Ground state of 3 logarithmic charges on the interval (−1, 3) beside 3 fixed charges

3 classical unit charges move on the interval (−1, 3), with the pair energy −ln|x − x′|. Each also has the energy U(x) = −ln|x + 1| − 5 ln|x| − (3/2) ln|x − 3|, from a charge 1 fixed at −1, a charge 5 fixed at 0 and a charge 3/2 fixed at 3. Find the lowest energy E₀, and how many charges lie on each side of 0.

Bounds, including the cost of any other n, are rounded outwards (lower ones down, upper ones up). Gaps come from the printed bounds.

With the order fixed, and the number n of charges left of 0, every term is convex, so the energy lies above its tangent plane and a stationary point is that sector's minimum. Following Stieltjes, let y = Π(x − x_i). The force on x_i from the other mobile charges is y″/(2y′), and must equal U′ = −1/(x + 1) − 5/x − (3/2)/(x − 3). So (x³ − 2x² − 3x)y″ + (15x² − 23x − 30)y′ vanishes at all 3 zeros of y, and is a multiple of y. The leading power fixes the factor as 51x + λ, with λ still free.

Moving 51xy to the left leaves a tridiagonal eigenvalue problem for λ:
1 ↦ −51x
x ↦ −36x² − 23x − 30
x² ↦ −19x³ − 50x² − 66x
x³ ↦ −81x³ − 108x²
The leading minors of λ minus this matrix, by the three-term recursion, are
λ
λ² + 23λ − 1530
λ³ + 73λ² − 2756λ − 76500
λ⁴ + 154λ³ + 1105λ² − 346932λ − 3056940

The last has 4 real roots. Each gives a y with a different n, as isolating its zeros in interval arithmetic shows, so every sector is covered. Σx and E use the unrounded zeros.
λ | Σx | zeros | n | E, at least
−124.213 | −2.274 | −0.933, −0.783, −0.558 | 3 | 7.9500
−64.224 | 0.883 | −0.908, −0.694, 2.484 | 2 | −3.7665
−8.852 | 3.797 | −0.855, 2.019, 2.633 | 1 | −10.3433
43.289 | 6.542 | 1.595, 2.238, 2.708 | 0 | −11.948637
Each sector attains its E, so −11.948637 ≤ E₀ ≤ −11.948636, with n = 0. Any other n costs at least 1.6 more. For n = 0, y ≈ x³ − 6.542x² + 13.95x − 9.669.

Cluster bounds, for comparison. Averaging over all subsets of m charges, E is 6/(m(m − 1)) times the mean energy of a subset in the weaker field tU, with t = (m − 1)/2. The same equation gives a subset's minimum. The last column is the gap per pair, relative to the unit coupling.
m | t | best positions | minimum | factor | lower bound | gap
2 | 1/2 | 1.711, 2.65 | −4.26521 | 3 | −12.796 | 28%